Ground-state phase diagram of the lattice gas on the Kekulé-distorted honeycomb lattice

The infinite Kekulé-distorted honeycomb lattice has sites (0,−2), (2,−2), (−2,0), (2,0), (−2,2), (0,2), repeated with periods (7,0) and (0,7), with metric R² = x² + xy + y². Each site has an occupation n = 0 or 1, and H = Σ V nᵢnⱼ + Σ W nᵢnⱼnₖ − Σ μ nᵢ, counting each pair once, with couplings labelled by symmetry class. W acts on every image of the triangle (2,0), (−2,2), (0,2) (1 per site).

class | R² | example | pairs per site
1 | 4 | (2,0) to (0,2) | 1
2 | 9 | (2,0) to (5,0) | 1/2

Bound the ground-state energy per site, E₀, for all real V₁, V₂, W and μ.

With spatial averages θ = ⟨n⟩, P = ⟨nᵢnⱼ⟩ and T = ⟨nᵢnⱼnₖ⟩, the energy per site is E = −μθ + V₁P₁ + (1/2)V₂P₂ + WT. An inequality that holds in every state of a small cluster can be averaged over all the cluster's symmetry images. That makes it a linear constraint on these moments in any configuration, periodic or not. Below, a, b, c, … are the values on a cluster's sites, in order, and brackets give the classes of their pairs.

On the pair a (2,0), b (5,0) [in class 2], L₁ = ⟨b(1−a)⟩ = θ − P₂ ≥ 0.
On the sites of L₁, L₂ = ⟨(1−a)(1−b)⟩ = 1 − 2θ + P₂ ≥ 0.
On (2,0), (0,2) [in class 1], L₃ = ⟨(1−a)(1−b)⟩ = 1 − 2θ + P₁ ≥ 0.
On the triangle a (2,0), b (−2,2), c (0,2) [ac, bc in class 1; abc in T], ⟨ac(1−b) + bc(1−a)⟩ = 2P₁ − 2T, so L₄ = P₁ − T ≥ 0.
On the sites of L₄, L₅ = ⟨c(1−a)(1−b)⟩ = θ − 2P₁ + T ≥ 0.
On a (2,0), b (5,0), c (0,2), d (5,2), e (0,5), add these lines, whose means follow the arrows:
  c − e → 0
  −bd − 2ac → −3P₁
  2ab + ce → 3P₂
  de − bc → 0, in a further class 5, with R² = 19
Over 2⁵ states the least sum is −1, so L₆ = 1 − 3P₁ + 3P₂ ≥ 0.
On the sites of L₆, add:
  b − d → 0
  2ac + bd → 3P₁
  −ce − 2ab → −3P₂
  de − bc → 0, in class 5
Over 2⁵ states the least sum is −1, so L₇ = 1 + 3P₁ − 3P₂ ≥ 0.

These, with the obvious P₂ ≥ 0 and T ≥ 0, enclose a polytope with 13 vertices. As E is linear, its least value at a vertex bounds E₀ from below.

vertex | k with Lₖ = 0 | θ | P₁ | P₂ | T | E
I | 1, 2, 3, 4, 5 | 1 | 1 | 1 | 1 | (2V₁ + V₂ + 2W − 2μ)/2
II | 1, 3, 5, 7 | 2/3 | 1/3 | 2/3 | 0 | (V₁ + V₂ − 2μ)/3
III | 2, 5, 6 | 1/2 | 1/3 | 0 | 1/6 | (2V₁ + W − 3μ)/6
IV | 2, 3, 4 | 1/2 | 0 | 0 | 0 | −μ/2
V | 1, 4, 7 | 1/3 | 0 | 1/3 | 0 | (V₂ − 2μ)/6
VI | 1, 4, 5 | 0 | 0 | 0 | 0 | 0
VII | 2, 3, 5 | 2/3 | 1/3 | 1/3 | 0 | (2V₁ + V₂ − 4μ)/6
VIII | 3, 4, 7 | 1/2 | 0 | 1/3 | 0 | (V₂ − 3μ)/6
IX | 2, 4, 5, 6 | 2/3 | 2/3 | 1/3 | 2/3 | (4V₁ + V₂ + 4W − 4μ)/6
X | 1, 3, 4, 7 | 2/3 | 1/3 | 2/3 | 1/3 | (V₁ + V₂ + W − 2μ)/3
XI | 2, 4, 6 | 1/2 | 1/3 | 0 | 1/3 | (2V₁ + 2W − 3μ)/6
XII | 4, 5, 6 | 1/3 | 1/3 | 0 | 1/3 | (V₁ + W − μ)/3
XIII | 2, 5 | 1/2 | 1/4 | 0 | 0 | (V₁ − 2μ)/4

Periodic structures realize these:
I: the full lattice.
II: vacancies only where x + y ≡ 0 mod 7 (6-site cell).
III: particles only where 2x + y ≡ 2, 4 mod 7 (6-site cell).
IV: particles only where x − y ≡ 2, 3 mod 7 (6-site cell).
V: particles only where y ≡ 0 mod 7 (6-site cell).
VI: the empty lattice.
VII: vacancies only where 2x − y ≡ 1, 2, 12, 13 mod 14 (12-site cell).
VIII: particles only where 2x + y ≡ 2, 5, 10, 11 mod 14 (12-site cell).
IX: vacancies only where x − y ≡ 2, 4, 17, 19 mod 21 (18-site cell).
X: vacancies only where x − y ≡ 0 mod 3 (18-site cell).
XI: particles only where x + 2y ≡ 2, 4, 9, 17, 18, 19 mod 21 (18-site cell).
XII: particles only where x − y ≡ 2, 4, 17, 19 mod 21 (18-site cell).
XIII: particles only at (5,−5), (−5,−2), (0,−2), (7,−2), (−2,0), (2,0), (0,2), (5,2), (7,2), (−5,5), (−5,7), (5,7), with periods (14,0), (0,14) (24-site cell).

As all 13 are realized, the bound is always exact. A realized vertex is a ground state wherever no adjacent vertex (in brackets) is lower, for example:
XI: W ≤ 0 (III), V₁ + W ≤ 0 (IV), 2V₁ + V₂ + 2W ≥ μ (IX), μ ≥ 0 (XII).
XII: W + μ ≤ 0 (III), μ ≥ V₁ + W (VI), 2V₁ + V₂ + 2W ≥ 2μ (IX), μ ≤ 0 (XI).
XIII: V₁ + 2W ≥ 0 (III), V₁ ≤ 0 (IV), 2μ ≥ V₁ (VI), V₁ + 2V₂ ≥ 2μ (VII).

The last table starts from the box in which each moment has its own range, and admits the Lₖ by cluster size. It counts the region's vertices and those that a structure realizes. The searches whose results were kept took 0.04 s, with candidate clusters and inequalities already listed.

inequalities | vertices | realized | relative volume
none | 16 | 2 | 101
up to 2 sites | 12 | 3 | 21.0
up to 3 sites | 8 | 6 | 1.02
up to 5 sites | 13 | 13 | 1.00